Three strictly correlated electrons in a dot of 12 squares

In the continuous plane, the density ρ is constant on unit squares, listed with their lowest corners: A (2,0) 0.2, B (3,0) 0.25, C (0,1) 0.1, D (1,1) 0.15, E (2,1) 0.25, F (3,1) 0.5, G (1,2) 0.15, H (2,2) 0.25, J (3,2) 0.3, K (0,3) 0.1, L (1,3) 0.2, M (1,4) 0.55. Pairs at distance d repel with w = 1/d. V is the least mean repulsion of any plan, a joint distribution of the 3 positions with density ρ.

Bounds on V are rounded outwards (lower ones down, upper ones up). Gaps come from the printed numbers.

With ∫rρ = (7.1, 7) and ∫r²ρ = 41.70, the mean d² of a pair is at most (41.70 − 99.41/3) ≈ 8.56, which would need a fixed centre of mass. As w is falling and convex in d², V ≥ 1.025.

A plan on cell centres becomes a continuous one, with the same distances, when all particles slide together across their cells. This one gives V ≤ 1.278:
probability | cells | d² | repulsion, rounded
0.175 | AFL | 2, 10, 8 | 0.707 + 0.316 + 0.354 = 1.377
0.025 | AGJ | 5, 5, 4 | 0.447 + 0.447 + 0.500 = 1.394
0.025 | BEL | 2, 13, 5 | 0.707 + 0.277 + 0.447 = 1.431
0.05 | BGJ | 8, 4, 4 | 0.354 + 0.500 + 0.500 = 1.354
0.175 | BHM | 5, 20, 5 | 0.447 + 0.224 + 0.447 = 1.118
0.075 | CFH | 9, 5, 2 | 0.333 + 0.447 + 0.707 = 1.487
0.025 | CFM | 9, 10, 13 | 0.333 + 0.316 + 0.277 = 0.926
0.15 | DFM | 4, 9, 13 | 0.500 + 0.333 + 0.277 = 1.110
0.1 | EJK | 2, 8, 10 | 0.707 + 0.354 + 0.316 = 1.377
0.125 | EJM | 2, 10, 8 | 0.707 + 0.316 + 0.354 = 1.377
0.075 | FGM | 5, 13, 4 | 0.447 + 0.277 + 0.500 = 1.224

For a lower bound, take any plan and round each coordinate up or down at random, independently and without bias, to a mesh of spacing h. That adds a variance of h²/6 on average, so if w″ ≤ κ the repulsion rises by at most κh²/6 for each pair and axis, or κh² in all. Lowering 1/d to (3c² − d²)/(2c³) for d < c makes κ = 2/c³. Whatever the plan, each cell's weight goes equally to its corners, giving node occupations m. So for any potential u on the nodes, the rounded plan costs at least the mesh bound, Σmu + min(repulsion − Σu), minimized over all their configurations. For h = 1 and c = 2.6, with an optimal u rounded:
y = 0, x = 2, 3, 4: m = 0.05, 0.1125, 0.0625; u = 0.148, 0.148, 0.076
y = 1, x = 0, 1, 2, 3, 4: m = 0.025, 0.0625, 0.15, 0.3, 0.1875; u = 0.054, 0.177, 0.312, 0.332, 0.224
y = 2, x = 0, 1, 2, 3, 4: m = 0.025, 0.1, 0.2, 0.325, 0.2; u = 0.09, 0.278, 0.424, 0.415, 0.283
y = 3, x = 0, 1, 2, 3, 4: m = 0.025, 0.1125, 0.15, 0.1375, 0.075; u = 0.068, 0.252, 0.376, 0.371, 0.224
y = 4, x = 0, 1, 2: m = 0.025, 0.2125, 0.1875; u = 0, 0.13, 0.223
y = 5, x = 1, 2: m = 0.1375, 0.1375; u = 0, 0.037
Rounded down, Σmu is 0.7647 and the minimum is 0.3016, with particles at (3, 2), (3, 2) and (0, 4).

Finer meshes, with upper bounds from sliding plans across cells of side h (the best of which stands for V in gap/V), give
h | nodes | c | mesh bound | κh², rounded up | V ≥ | V ≤ | gap/V | time
1 | 23 | 2.6 | 1.066 | 0.114 | 0.952 | 1.278 | 28% | 0.02 s
1/2 | 69 | 2.2 | 1.134 | 0.047 | 1.087 | 1.194 | 9.1% | 0.09 s
1/3 | 139 | 2 | 1.155 | 0.028 | 1.127 | 1.184 | 4.8% | 0.4 s
1/4 | 233 | 2 | 1.158 | 0.016 | 1.142 | 1.180 | 3.2% | 2 s
1/6 | 493 | 1.9 | 1.1654 | 0.0081 | 1.1573 | 1.1774 | 1.7% | 15 s

Averages over the finest plan (uncertified):
one electron in | the others' centre | nearest neighbour
A, around (2.5, 0.5) | (2.4, 2.8) | 2.0
B, around (3.5, 0.5) | (2.0, 3.0) | 2.0
C, around (0.5, 1.5) | (2.8, 2.3) | 2.5
D, around (1.5, 1.5) | (2.6, 3.1) | 2.0
E, around (2.5, 1.5) | (2.5, 2.7) | 1.9
F, around (3.5, 1.5) | (1.7, 2.9) | 2.0
G, around (1.5, 2.5) | (2.9, 2.2) | 2.1
H, around (2.5, 2.5) | (2.2, 2.3) | 1.9
J, around (3.5, 2.5) | (1.9, 2.0) | 2.0
K, around (0.5, 3.5) | (3.1, 1.9) | 2.8
L, around (1.5, 3.5) | (3.0, 1.3) | 2.4
M, around (1.5, 4.5) | (2.8, 1.6) | 2.8